Positive kernels for the spin-1 chain with Ising couplings 2/(r² + 1), short-range XX bonds and short-range Ising bonds

Each site n ∈ ℤ has a spin Sₙ of length 1 (ħ = 1), and

H = Σₙ Σᵣ J(r) SᶻₙSᶻₙ₊ᵣ + Σₙ [SˣₙSˣₙ₊₁ + SʸₙSʸₙ₊₁ − 1.5 SᶻₙSᶻₙ₊₁],

with J(r) = 2/(r² + 1) for every r ≥ 1. Bound the ground-state energy per site, e, with no cut-off on the range.

Bounds are rounded outwards (lower ones down, upper ones up), and each term of a lower bound is rounded down. Gaps and percentages come from the printed numbers.

For a block of ℓ adjacent spins with total spin T, let Q(ℓ) = (Tᶻ)² ≥ 0. Summed over positions, it holds each pair at distance r < ℓ with weight 2(ℓ − r), and each (Sᶻₙ)² with weight ℓ. Since J = 1, 2/5, 1/5, 2/17, 1/13, 2/37, … is convex, the numbers a(ℓ) = [J(ℓ − 1) − 2J(ℓ) + J(ℓ + 1)]/2 are positive: a(4) = 23/1105, a(5) = 73/8177, a(6) ≈ 0.00441, a(7) ≈ 0.00241, …. Per site, the sum of a(ℓ)Q(ℓ) over ℓ ≥ 4 is ½G(0) (Sᶻₙ)² + Σᵣ G(r) SᶻₙSᶻₙ₊ᵣ, where G equals J for r ≥ 3 and continues inwards along a straight line, G(2) = 24/85, G(1) = 31/85 and G(0) = 38/85. G is called a positive kernel because this operator is nonnegative.

Taking that operator out of H leaves J − G = 54/85 at r = 1 and 2/17 at r = 2, the short-range terms, and the self-energy −(19/85) (Sᶻₙ)². This is the sum of the translates of

K = −(147/340) (Sᶻ₁Sᶻ₂ + Sᶻ₂Sᶻ₃) + (2/17) Sᶻ₁Sᶻ₃ + (1/2) (Sˣ₁Sˣ₂ + Sʸ₁Sʸ₂ + Sˣ₂Sˣ₃ + Sʸ₂Sʸ₃) − (19/255) [(Sᶻ₁)² + (Sᶻ₂)² + (Sᶻ₃)²],

and so at least K's lowest level per site. The sectors of K begin at −1.15095 for total Sᶻ = 0 (7 states), −1.130 for ±1 (6), −1.065 for ±2 (3) and −33/34 ≈ −0.971 for ±3 (1). The lowest is a root of 900λ³ − 15λ² − 1418λ − 240. So e ≥ −1.151.

A matrix-product state of bond dimension 24, with blocks of over 49 spins bounded piecewise by Cauchy–Schwarz, gives e ≤ −1.074. It has ⟨Q(4)⟩ = 0.93, ⟨Q(5)⟩ = 0.96, ⟨Q(6)⟩ = 0.98, ⟨Q(7)⟩ = 1.01 and ⟨Q(12)⟩ = 1.11. Its Σ a(ℓ)⟨Q(ℓ)⟩ over 4 ≤ ℓ ≤ 49 is 0.040, which is 52% of the gap from −1.074 down to −1.151.

Using only blocks with ℓ ≥ 6 gives G(0), …, G(4) ≈ 0.1913, 0.1684, 0.1455, 0.1227, 0.09979, so J − G ≈ 0.8316, 0.2545, 0.0773, 0.0179. Sharing each remaining term unevenly among its copies on five spins gives

K = −0.135 Sᶻ₁Sᶻ₂ − 0.2 Sᶻ₂Sᶻ₃ − 0.1984 Sᶻ₃Sᶻ₄ − 0.135 Sᶻ₄Sᶻ₅ + 0.1 Sᶻ₁Sᶻ₃ + 0.0545 Sᶻ₂Sᶻ₄ + 0.1 Sᶻ₃Sᶻ₅ + 0.03865 Sᶻ₁Sᶻ₄ + 0.03865 Sᶻ₂Sᶻ₅ + 0.0179 Sᶻ₁Sᶻ₅ + 0.185 (Sˣ₁Sˣ₂ + Sʸ₁Sʸ₂) + 0.315 (Sˣ₂Sˣ₃ + Sʸ₂Sʸ₃) + 0.315 (Sˣ₃Sˣ₄ + Sʸ₃Sʸ₄) + 0.185 (Sˣ₄Sˣ₅ + Sʸ₄Sʸ₅) − 0.01 (Sᶻ₁)² − 0.035 (Sᶻ₂)² − 0.0056 (Sᶻ₃)² − 0.035 (Sᶻ₄)² − 0.01 (Sᶻ₅)².

The lowest sectors of K begin at −1.1231 for total Sᶻ = 0, −1.098 for ±1, −1.021 for ±2 and −0.887 for ±3. So e ≥ −1.1231 − 0.0002 (rounding of the couplings) = −1.1233.

Below, couplings that fit in a cluster are bounded by minimizing over density matrices with equal left and right marginals. The longer ones are each set to their least value, −J(r), or absorbed in a kernel that equals J at those distances. It is the straight line, or an optimized one that may hold any squares of weighted sums of 25 adjacent spins. A gap is the distance to −1.074 as a fraction of |e| ≈ 1.074.

spins | ΣJ beyond the cluster | bond by bond | gap | straight line | gap | optimized | gap | its time
3 | 0.75 | −1.946 | 81% | −1.148 | 6.9% | −1.133 | 5.5% | 0.09 s
4 | 0.55 | −1.721 | 60% | −1.140 | 6.1% | −1.130 | 5.2% | 0.1 s
5 | 0.44 | −1.578 | 47% | −1.1231 | 4.6% | −1.117 | 4.0% | 0.5 s

Altogether −1.117 ≤ e ≤ −1.074. The lower bound comes from the table's optimized entry for five spins, by a separate certificate that is not printed. On five spins the optimized kernel leaves a gap of 0.043, 12 times smaller than the 0.504 from bounding far bonds one by one. The kernels there, and the uncertified means of SᶻₙSᶻₙ₊ᵣ, are:

r | J | straight-line G | optimized G | mean with the optimized G | in the trial state
0 | – | 0.191 | 0.233 | – | –
1 | 1.0 | 0.168 | 0.220 | −0.112 | −0.096
2 | 0.40 | 0.146 | 0.189 | −0.128 | −0.085
3 | 0.20 | 0.123 | 0.151 | −0.128 | −0.040
4 | 0.12 | 0.100 | 0.111 | −0.112 | −0.010